One electron on the bare nuclei of C₃H₇NO₂ (SMILES CCC[N+](=O)[O-])

The 13 nuclei of C₃H₇NO₂ are fixed by this idealized Z-matrix, in bohr and degrees:
C1
C2 C1 2.85
C3 C2 2.9 C1 111
N4 C3 2.85 C2 108 C1 180
O5 N4 2.35 C3 117 C2 −90
O6 N4 2.35 C3 117 C2 90
H7 C1 2.05 C2 110 C3 180
H8 C1 2.05 C2 111 C3 −60
H9 C1 2.05 C2 111 C3 60
H10 C2 2.05 C1 109 H7 −60
H11 C2 2.05 C1 109 H7 60
H12 C3 2.05 C2 112 C1 −60
H13 C3 2.05 C2 112 C1 60
One nonrelativistic electron in ℝ³ has H = −½Δ − Σ Zᵢ/rᵢ in atomic units. We enclose the deepest levels of this ion, C₃H₇NO₂⁴⁷⁺.

Bounds are rounded outwards (lower ones down, upper ones up). Percentages come from the printed numbers.

Near a nucleus Z, the other 12 attract by Φ + U₁ + U₂ + …, where the multipole Uₗ has the angular mean square (Mₗrˡ)²/(2l+1), so M₁ is the field. Its 1s level should be near e = −Z²/2 − Φ. Distances are shown rounded, but all sums use them unrounded.
N4: Φ = 6/7.20 + 6/4.65 + 6/2.85 + 2×8/2.35 + 1/8.68 + 2×1/7.82 + 2×1/5.06 + 2×1/4.02 ≈ 12.301, so e ≈ −36.801. The fields, 1.4 from O5, 1.4 from O6, 0.74 from C3, 0.28 from C2 and 8 more, combine to M₁ = 0.257; M₂ = 0.831 and M₃ = 0.499.
O5 and O6: Φ = 6/8.46 + 6/5.93 + 6/4.44 + 7/2.35 + 8/4.19 + 1/9.81 + 1/8.69 + 1/9.45 + 1/5.53 + 1/6.68 + 1/6.004 + 1/4.72 ≈ 8.993, so e ≈ −40.993. The fields at O5, 1.3 from N4, 0.46 from O6, 0.30 from C3, 0.17 from C2 and 8 more, combine to M₁ = 2.21; M₂ = 0.662 and M₃ = 0.241.

Cutting space into disjoint balls and their exterior, with Neumann conditions, lowers every level. For a nucleus alone in a ball of radius d, the slopes of hydrogen's regular s and p solutions at Zd give floors, in units of Z²: O (d = 0.7) has its first two levels above −0.503×64 and −0.181×64; N (d = 0.8) has its first two levels above −0.503×49 and −0.181×49; C (d = 0.7) has no level under −0.522×36; H (d = 0.6) has no level under −2.557. In C3's ball the others attract by at most Σ Z/(distance − 0.7) ≈ 6/4.04 + 6/2.2 + 7/2.15 + 2×8/3.74 + 1/5.82 + 2×1/4.51 + 2×1/3.36 + 2×1/1.35, which rounds up to 14.5. The exterior's potential is harmonic, so it is lowest on some ball's surface. For each ball, here are that attraction, the floors under its first two levels, and the floor under the potential on its surface.
ball | others | first | second | surface
C1 | 10.7 | −29.5 | – | −19.3
C2 | 13.4 | −32.2 | – | −22.0
C3 | 14.5 | −33.3 | – | −23.1
N4 | 17.3 | −42.0 | −26.2 | −26.1
O5, O6 | 11.3 | −43.5 | −22.9 | −22.8
H12 (the worst H) | 14.0 | −16.6 | – | −15.7
So at most 3 levels lie under ρ = −33.3, set by C3's first level, and the ground energy is at least −43.5, against −1152 for the united atom. The balls tried give no ρ a full hartree above the 1s levels of C, so those aren't enclosed.

With that count, Temple's lower bound lies about σ²/(−33.3 − e) under the energy of a trial function with variance σ². A plain 1s has σ² ≈ M₁²/Z² + 9M₂²/2Z⁴ + 45M₃²/Z⁶. The factor 1 + Σ Uₗ(1/(lZ²) + r/((l+1)Z)), over l ≤ L, cancels those multipoles and gains about 9M₁²/4Z⁴ + 15M₂²/2Z⁶ + 525M₃²/8Z⁸.
N4: σ² ≈ 0.257²/49 + 0.831²/534 + 0.499²/2614 ≈ 0.0027, and with every remainder bounded it is at most 0.0028, costing 0.0028/3.50 = 0.00080. Polarizing gains 6.2×10⁻⁵ + 4.4×10⁻⁵ + 2.8×10⁻⁶, and leaves σ² ≤ 0.0015, 0.00012, 5.8×10⁻⁶ for L = 1, 2, 3.
O5 and O6: σ² ≈ 2.21²/64 + 0.662²/910 + 0.241²/5825 ≈ 0.077, and with every remainder bounded it is at most 0.077, costing 0.077/7.69 = 0.010. Polarizing gains 0.0027 + 1.3×10⁻⁵ + 2.3×10⁻⁷, and leaves σ² ≤ 0.00076, 7.4×10⁻⁵, 5.8×10⁻⁵ for L = 1, 2, 3.

Lehmann's method treats the 3 functions together: if (H−λ)(H−ρ) is negative on the span of m of them, m levels lie between λ and ρ. Terms between sites are bounded by Cauchy–Schwarz. This and Ritz's upper bounds take 0.4 s of interval arithmetic. The table has each level's enclosure without polarization, its widths before rounding as L grows, and the best enclosure.
level | near | L=0 | widths at L=1, 2, 3 | best | width/Φ
1 | O5/O6 | [−41.004, −40.993] | 0.0001, 9×10⁻⁶, 7×10⁻⁶ | [−40.996150, −40.996142] | 9×10⁻⁵%
2 | O5/O6 | [−41.004, −40.993] | 0.0001, 9×10⁻⁶, 7×10⁻⁶ | [−40.996150, −40.996142] | 9×10⁻⁵%
3 | N4 | [−36.80136, −36.80055] | 0.0004, 3×10⁻⁵, 2×10⁻⁶ | [−36.800670, −36.800667] | 2×10⁻⁵%

O5 and O6, 4.19 apart, have an element of H − e of at most 3×10⁻⁸ between their functions. Levels 1 and 2 aren't resolved, and differ by at most 8.0×10⁻⁶. To more digits N4's e is in [−36.8005592, −36.8005591], so level 3 lies between 0.000107 and 0.000111 below it. The balls' −43.5 was 6.1% too low.